Free energy of a spin-3/2 Heisenberg cluster of six sites

Quantum spins a, b, c, d, e, f of size 3/2 have H = ΣJ S·S′ = a·b + a·c + a·d + a·e + a·f + b·c + b·d + c·d. With ħ and Boltzmann's constant 1, bound F = −T ln Z at T = 5.

Bounds are rounded outwards (lower ones down, upper ones up), and the gaps between them come from the printed numbers.

There are 4⁶ = 4096 states. With X = S(S + 1) = 15/4, the means mₙ of Hⁿ over them are m₁ = 0, m₂ = ΣJ²XX′/3 = (8×(15/4)²)/3 = 75/2 and, with four triangles, abc, abd, acd and bcd, m₃ = (2/3)ΣΠ(JX) − ΣJ³XX′/6 = (2/3)(4×3375/64) − (225/2)/6 = 975/8. Exact integer traces give the next ones as 33045/8, 2138175/64, 184898295/256, 4436388915/512.

Adding angular momenta, a·(b + c + d + e + f) ≥ −51/4 and (b·c + b·d + c·d) ≥ −21/4, so H ≥ −18. Parallel spins give the ceiling 18.

Z/4096 is the mean over the spectrum of φ(x) = exp(−(1/5)x), whose derivatives alternate in sign. A Gauss, Radau or Lobatto rule replaces the spectrum by a few weighted nodes with the same first K moments. It fixes none, one or both of those two ends as nodes, and the others are the roots of an orthogonal polynomial. By Hermite's remainder it overestimates Z if it has a node at −18, and otherwise underestimates it.
K = 2: Radau gives (25/241) φ(−18) + (216/241) φ(25/12) ≈ 3.796 + 0.591, so F ≥ −48.983.
   Radau gives (216/241) φ(−25/12) + (25/241) φ(18) ≈ 1.3595 + 0.0028, so F ≤ −43.134.
K = 3: Lobatto gives 0.04717 φ(−18) + 0.88475 φ(−325/764) + 0.06808 φ(18) ≈ 1.7263 + 0.9633 + 0.0019, so F ≥ −46.540.
   Gauss, from the roots of 4x² − 13x − 150, gives 0.62824 φ((13 − √2569)/8) + 0.37176 φ((13 + √2569)/8) ≈ 1.6117 + 0.0756, so F ≤ −44.204.
K = 4: Radau, from the roots of 18400x² − 119404x − 565825, gives 0.016458 φ(−18) + 0.717069 φ(−3.18022) + 0.26647 φ(9.6696) ≈ 0.60233 + 1.35454 + 0.03853, so F ≥ −45.044.
   Radau, from the roots of 12160x² + 20084x − 331825, gives 0.46196 φ(−6.1145) + 0.5068 φ(4.463) + 0.03128 φ(18) ≈ 1.5693 + 0.2076 + 0.0009, so F ≤ −44.465.
K = 5: Lobatto, from the roots of x² − 1.191x − 28.50, gives 0.007435 φ(−18) + 0.5660 φ(−4.776) + 0.4023 φ(5.967) + 0.02425 φ(18) ≈ 0.272 + 1.471 + 0.122 + 0.001, so F ≥ −44.708.
   Gauss, from the roots of x³ − 6.6204x² − 88.634x + 126.39, gives 0.30488 φ(−7.4825) + 0.57622 φ(1.3216) + 0.1189 φ(12.78) ≈ 1.3616 + 0.4424 + 0.0092, so F ≤ −44.564.
K = 6: Radau, from the roots of x³ − 10.1825x² − 65.5183x + 235.928, gives 0.003116 φ(−18) + 0.40581 φ(−6.2696) + 0.50189 φ(2.7454) + 0.089188 φ(13.707) ≈ 0.1140 + 1.4220 + 0.2898 + 0.0058, so F ≥ −44.615.
   Radau, from the roots of x³ + 0.0185991x² − 77.6685x − 54.7767, gives 0.20914 φ(−8.4463) + 0.5684 φ(−0.7097) + 0.2070 φ(9.137) + 0.01546 φ(18) ≈ 1.133 + 0.655 + 0.033 + 0.0004, so F ≤ −44.586.

Twenty traces took 15 s. Gaps are relative to −T ln 4096 − F, which is 3.00 at the last row's midpoint.
K | F ≥ | F ≤ | gap
6 | −44.615 | −44.586 | 0.97%
7 | −44.5974 | −44.5922 | 0.17%
8 | −44.59406 | −44.59322 | 0.028%
9 | −44.59353 | −44.59339 | 0.0047%
10 | −44.593444 | −44.593426 | 0.00060%
11 | −44.5934323 | −44.5934302 | 7.0×10⁻⁵%
For the lower bound at K = 6, the bond-by-bond floor −30 gives −44.662, and the floor −12.01 from a certified diagonalization gives −44.601.

The susceptibility has χT = tr M²e^(−H/T)/Z, with M = ΣSᶻ. The same rules bound that trace, on the spectrum weighted by M², and it is divided by the opposite bound on Z. The mean of M² over all states is ΣX/3 = 15/2, that of M²H is (2/9)ΣJXX′ = 25, and higher powers of H give 6675/16, 127745/32, 2073375/32, 110444015/128. With K = 12:
T | F ≥ | F ≤ | χT ≥ | χT ≤
20 | −167.243 | −167.242 | 6.412 | 6.413
10 | −84.854 | −84.853 | 5.610 | 5.611
5 | −44.594 | −44.593 | 4.614 | 4.615
5/2 | −25.745 | −25.744 | 3.854 | 3.857
5/4 | −17.73 | −17.63 | 3.40 | 4.10